Temple and Schur bounds for Cr₃Ni₂ as a 5-site fragment of the square lattice

Sites 1, 5 are Ni²⁺ (s = 1); sites 2, 3, 4 are Cr³⁺ (s = 3/2). H = Σ J Sᵢ·Sⱼ over 5 bonds (model values, cm⁻¹):
J = 12 on 1–2, 1–4, 2–5, 4–5
J = 8 on 2–3
Bound E(S), the lowest energy of total spin S, and find the ground state's spin.

Bounds are rounded outwards (lower ones down, upper ones up), and the terms of Schur's sum are rounded up. Errors and differences come from the printed numbers.

With S(…) summing spins, H is H₀ = 12 S(1,5)·S(2,4) plus V = 8 S₂·S₃. If S(1,5), S(2,4) and S(1,2,4,5) have spins a, b and c, H₀ has Kambe's levels ε = −6 a(a+1) − 6 b(b+1) + 6 c(c+1). Also 8 S₂·S₃ ≥ −8×(3/2)×(3/2 + 1) = −30.

By Weyl, a sector's nth level is at least its nth ε − 30; ρ is this bound for n = 2. Its first Kambe state has ⟨H⟩ = η ≥ E, where each bond of V adds J × projection factors × the dot product of the groups it joins. V's squared elements w to other states follow from 6j symbols, and only nonzero ones are listed. Temple gives E ≥ η − Σw/(ρ − η) if η < ρ. The Schur complement gives E ≥ L if L < ρ and Σ w/(ε − 30 − L) ≤ η − L.

S = 1/2, 15 multiplets: (a, b, c) = (2, 3, 1) at ε = −96, (2, 3, 2) at −72, (2, 2, 1) at −60, (1, 3, 2) at −48, …
  η = −96 + 8×(−5/2) = −116, and ρ = −102.
  To (2, 3, 2) at −72: w = 8²×3/8 = 24
  To (2, 2, 1) at −60: w = 8²×35/32 = 70
  To (2, 2, 2) at −36: w = 8²×3/160 = 1.2
  Temple: E ≥ −116 − 95.2/14 ≥ −122.80.
  Schur: L = −119.74 works, as 24/17.74 + 70/29.74 + 1.2/53.74 ≤ 1.353 + 2.354 + 0.023 = 3.73 ≤ 3.74.

S = 3/2, 24 multiplets: (a, b, c) = (2, 3, 1) at ε = −96, (2, 2, 0) at −72, (2, 3, 2) at −72, (2, 2, 1) at −60, …
  η = −96 + 8×(−1) = −104, and ρ = −102.
  To (2, 2, 0) at −72: w = 8²×21/16 = 84
  To (2, 3, 2) at −72: w = 8²×6/5 = 76.8
  To (2, 2, 1) at −60: w = 8²×7/40 = 11.2
  To (2, 2, 2) at −36: w = 8²×3/50 = 3.84
  Temple: E ≥ −104 − 175.84/2 ≥ −191.92, worse than Weyl's −126.
  Schur: L = −116 works, as 84/14 + 76.8/14 + 11.2/26 + 3.84/50 ≤ 6 + 5.486 + 0.431 + 0.077 = 11.994 ≤ 12.

S = 5/2, 24 multiplets: (a, b, c) = (2, 3, 1) at ε = −96, (2, 3, 2) at −72, (2, 2, 1) at −60, (1, 3, 2) at −48, …
  η = −96 + 8×(3/2) = −84, and ρ = −102.
  To (2, 3, 2) at −72: w = 8²×63/40 = 100.8
  To (2, 2, 1) at −60: w = 8²×63/160 = 25.2
  To (2, 2, 2) at −36: w = 8²×63/800 = 5.04
  Temple fails, as η ≥ ρ.
  Schur: L = −106.77 works, as 100.8/4.77 + 25.2/16.77 + 5.04/40.77 ≤ 21.133 + 1.503 + 0.124 = 22.76 ≤ 22.77.

Diagonalization certifies −118.14414 ≤ E(1/2) ≤ −118.14413. Errors from that upper end, relative to η − E ≈ −116 + 118.14413 = 2.14413, with Schur and Ritz keeping the lowest Kambe states exactly:
  Weyl: ≥ −126 (366%)
  Temple: ≥ −122.80 (217%)
  1 state: ≥ −119.74 (74%), ≤ −116 (100%)
  2 states: ≥ −119.00 (40%), ≤ −116.89 (58%)
  3 states: ≥ −118.229 (4.0%), ≤ −117.97 (8.1%)
  7 states: ≥ −118.1471 (0.14%), ≤ −118.1342 (0.46%)
  10 states: ≥ −118.14438 (0.012%), ≤ −118.14348 (0.030%)
Second-order perturbation theory, −116 − 24/24 − 70/36 − 1.2/60 ≈ −118.96, is too low by 38% of η − E.

For other spins Weyl gives E(7/2) ≥ −102 from (2, 3, 2), E(9/2) ≥ −66 from (2, 3, 3), E(11/2) ≥ −18 from (2, 3, 4), and no less for the rest. So S = 1/2 is lowest, by between −116 + 118.14413 = 2.14413 and −104 + 118.14414 = 14.14414 cm⁻¹.